A Delsarte–Yudin test of the axes through the tensor product of simplices with 7 and 9 vertices as a ground state of 1/r² on ℝP⁴⁷

N = 63 undirected axes in ℝ⁴⁸ act as classical particles. Two at an angle θ have the distance r = sin θ. The energy E sums 1/r² over all 1953 pairs, and E₀ is its minimum. The candidate is the axes through the tensor products of unit vectors to the vertices of regular simplices of 7 and 9 points.

Bounds are rounded outwards (lower ones down, upper ones up). Unlike other decimals, differences from a bound (also as percentages) use its printed value.

Inner products multiply. Changing a factor contributes −1/6 and −1/8 respectively, in 6 and 8 ways. For axes these inner products are squared.

With t = cos²θ, a pair has f(t) = 1/(1 − t). The zonal polynomials of ℝP⁴⁷ are P₁ = (48t − 1)/47, P₂ = (2600t² − 300t + 3)/2303, P₃ = (52416t³ − 14040t² + 780t − 5)/39151, P₄ = (501120t⁴ − 233856t³ + 30240t² − 1080t + 5)/296429, P₅ = (7364608t⁵ − 5178240t⁴ + 1169280t³ − 97440t² + 2520t − 9)/3260719, … Decimals are calculated from unrounded values, and then rounded.
t | partners n | f | P₁ | P₂ | P₃ | P₄ | P₅
1/2304 | 48 | 2304/2303 | −1/48 | 827/663552 | −0.00011913 | 1.5305×10⁻⁵ | −2.4303×10⁻⁶
1/64 | 8 | 64/63 | −1/188 | −11/24064 | 331/3272704 | −1.8063×10⁻⁵ | 949/287997952
1/36 | 6 | 36/35 | 1/141 | −11/7614 | 23/129438 | −443/20580642 | 2.4275×10⁻⁶
So E/N = ½ Σ n f = 3229228/103635. The candidate's structure factors S_k = 1 + Σ n P_k are S₁ = 0, S₂ = 25207/24064, S₃ = 0.99616, S₄ = 1.0005, S₅ = 0.99992, so it's a 1-design. Any configuration's S_k are sums of squares, and for h = Σ c_k P_k,
2E/N = 63c₀ − h(1) + Σ n (f − h) + Σ_(k≥1) c_k S_k.
A bound needs h ≤ f and c₁, c₂, … ≥ 0.

Interpolating f at its own 1/2304, 1/2304, 1/64, 1/64, 1/36, 1/36 gives Newton coefficients 2304/2303, 1.0008686, 1.0167554, 1.0328944, 1.0624057, 1.0927601, and h = 1.0222218 + 1.1110015 P₁ + 1.1957796 P₂ + 1.2326955 P₃ + 1.0442336 P₄ + 0.4838253 P₅. It proves E₀/N ≥ 29.155, and misses the candidate by (c₂S₂ + c₃S₃ + c₄S₄ + c₅S₅)/2 ≈ 2.00.

With S₁ = 0 the 62 partners have the mean t = 5/992, so Jensen's inequality suggests a tangent nearby. At t = 1/198, f = 198/197 and f′ = 39204/38809, so the tangent is h = 158499/155236 + (153549/155236) P₁. The slack f − h = (39204/38809)(t − 1/198)²/(1 − t) is nonnegative on [0, 1). Hence E₀/N ≥ (63c₀ − h(1))/2 = (63 × 158499/155236 − 396/197)/2, and
31.15704 ≤ E₀/N ≤ 31.15963.

These bounds differ by 0.00259, which is 0.49% of the 0.529 saved over random positions. Of the slack, 20.0% comes from t = 1/2304, 17.7% from t = 1/64 and 62.3% from t = 1/36. The candidate is not a ground state: numerical descent reaches a verified E/N ≤ 31.15720, which is below the candidate's E/N by 0.00243, or 94% of the gap. So 31.15704 ≤ E₀/N ≤ 31.15720.